Weighted Anderson clusters for the spin-(½, 1) Heisenberg cross-coupled ladder

Each cell n ∈ ℤ has spins aₙ and bₙ of lengths ½ and 1 (ħ = 1), and

H = Σₙ [−aₙ·aₙ₊₁ − bₙ·bₙ₊₁ + 2 aₙ·bₙ + 0.5 (aₙ·bₙ₊₁ + bₙ·aₙ₊₁)].

Bound the ground-state energy per cell, e, by sharing each coupling among its copies in a finite cluster, equally and then optimally.

Gaps and percentage ranges come from the printed, rounded bounds, and the ranges are rounded outwards (lower ends down, upper ends up).

If the translates of K add up to H, then e is at least K's lowest level. All bounds are verified and rounded outwards. On the consecutive sites a₁, b₁, a₂, b₂ (written a₁…b₂), equal shares give

K = −a₁·a₂ − b₁·b₂ + a₁·b₁ + a₂·b₂ + (1/2) (a₁·b₂ + b₁·a₂).

For total spin 1, with a₁ + b₁ and a₁ + b₁ + a₂ of lengths (½, 0), (½, 1), (3/2, 1) or (3/2, 2), the matrix is [[−7/4, 5√2/4, −1, 0], [5√2/4, −1/2, 3√2/4, −√10/4], [−1, 3√2/4, 11/8, 3√5/8], [0, −√10/4, 3√5/8, 7/8]]. The sectors of K begin at (4 − √57)/4 ≈ −0.887 for total spin 0 (2 multiplets), −3.540 for 1 (4), −2 for 2 (3) and 0.25 for 3 (1). The lowest is a root of 16λ³ − 153λ + 168. So e ≥ −3.540.

On b₁…b₃, equal shares give

K = −a₂·a₃ − (1/2) (b₁·b₂ + b₂·b₃) + a₂·b₂ + a₃·b₃ + (1/2) a₂·b₃ + (1/4) (b₁·a₂ + b₂·a₃).

The sectors of K begin at −2.060 for total spin 0 (4 multiplets), −2.680 for 1 (9), −3.434 for 2 (8), −1.911 for 3 (4) and 0.25 for 4 (1). So e ≥ −3.434.

The lowest multiplet has ⟨b₁·b₂⟩ = 0.947 and ⟨b₂·b₃⟩ = 0.953; ⟨a₂·b₂⟩ = −0.79 and ⟨a₃·b₃⟩ = −0.88; ⟨b₁·a₂⟩ = −0.50 and ⟨b₂·a₃⟩ = −0.55. To first order, moving part of a positive coupling to a copy with a higher mean, or of a negative coupling to a copy with a lower mean, raises the level, though the joint optimum need not follow this for every copy. Optimizing and rounding gives

K = −a₂·a₃ + 0.3 b₁·b₂ − 1.3 b₂·b₃ + 1.7 a₂·b₂ + 0.3 a₃·b₃ + 0.5 a₂·b₃ + 0.9 b₁·a₂ − 0.4 b₂·a₃.

The sectors of K begin at −3.280 for total spin 0, −3.3804 for 1, −3.377 for 2, −3.061 for 3 and 0.25 for 4. So e ≥ −3.381. This cluster's −3.376 in the table below uses the shares before rounding.

Matrix-product states of bond dimension χ give e ≤ −3.192 (χ = 2), −3.299 (χ = 4) and −3.304 (χ = 8 to 48). For 9 of the 14 clusters tried, picked by their results, the table has the lower bound with equal shares, that level's total spin, and the bound with optimized shares. A gap is the distance to −3.304 as a fraction of |e| ≈ 3.304.

cluster | spins | states | equal shares | total spin | gap | optimized | gap | time
a₁…b₂ | 4 | 36 | −3.540 | 1 | 7.1% | −3.540 | 7.1% | 0.01 s
b₁…b₃ | 5 | 108 | −3.434 | 2 | 3.9% | −3.376 | 2.2% | 0.04 s
a₁…b₃ | 6 | 216 | −3.425 | 3/2 | 3.7% | −3.376 | 2.2% | 0.06 s
b₁…b₄ | 7 | 648 | −3.383 | 5/2 | 2.4% | −3.342 | 1.2% | 0.1 s
a₁…b₄ | 8 | 1296 | −3.387 | 2 | 2.5% | −3.339 | 1.1% | 0.3 s
a₁…a₅ | 9 | 2592 | −3.408 | 3/2 | 3.1% | −3.339 | 1.1% | 1 s
b₁…b₅ | 9 | 3888 | −3.362 | 3 | 1.8% | −3.330 | 0.79% | 1 s
a₁…b₅ | 10 | 7776 | −3.368 | 5/2 | 1.9% | −3.327 | 0.70% | 4 s
a₁…a₆ | 11 | 15552 | −3.385 | 2 | 2.5% | −3.327 | 0.70% | 9 s

So −3.327 ≤ e ≤ −3.304. The lower bound comes from the row a₁…b₅, whose shares are listed below. Optimized, b₁…b₄ already beats the −3.362 of nine spins with equal shares. On a₁…a₅ optimizing gains 0.069. With the rest kept equal, reweighting aₙ·aₙ₊₁ and bₙ·bₙ₊₁ alone recovers 16% of the unrounded gain; aₙ·bₙ alone, 18%; aₙ·bₙ₊₁ and bₙ·aₙ₊₁ alone, 36% (separate gains need not add up).

On a₁…b₅, the rounded shares below, listed from left to right, prove e ≥ −3.327. At the optimum, some state of the lowest level gives all copies of a term one mean. The means are uncertified.

term | copies' means at equal shares | new shares | common mean at the optimum | trial state
aₙ·aₙ₊₁ | 0.22, 0.22, 0.22, 0.22 | 0.24, −0.74, −0.74, 0.24 | 0.215 | 0.211
bₙ·bₙ₊₁ | 0.94, 0.93, 0.93, 0.94 | −0.32, −0.18, −0.18, −0.32 | 0.932 | 0.918
aₙ·bₙ | −0.88, −0.79, −0.79, −0.79, −0.88 | 0.09, 0.49, 0.85, 0.48, 0.09 | −0.824 | −0.828
aₙ·bₙ₊₁ | −0.55, −0.54, −0.54, −0.58 | 0, 0.06, 0.29, 0.15 | −0.531 | −0.520
bₙ·aₙ₊₁ | −0.58, −0.54, −0.54, −0.55 | 0.15, 0.29, 0.06, 0 | −0.531 | −0.520

The classical energy is −2.75, so fluctuations deepen it by 20.1 to 21.0%. Linear spin-wave theory gives −3.2313, above [−3.327, −3.304].

With coupling J on aₙ·bₙ₊₁ and bₙ·aₙ₊₁, the cluster b₁…b₃ has these rounded best shares. The upper bounds use χ ≤ 16.

J | equal-share bound | shares of bₙ·bₙ₊₁ | aₙ·bₙ | bₙ·aₙ₊₁ | e ≥ | e ≤
0.25 | −3.155 | 0.2, −1.2 | 1.6, 0.4 | 0.7, −0.45 | −3.108 | −3.054
0.75 | −3.734 | 0.25, −1.25 | 1.75, 0.25 | 1, −0.25 | −3.664 | −3.572
1 | −4.051 | 0.4, −1.4 | 1.76, 0.24 | 1.22, −0.22 | −3.968 | −3.853
1.5 | −4.720 | 0.5, −1.5 | 1.9, 0.1 | 1.6, −0.1 | −4.594 | −4.443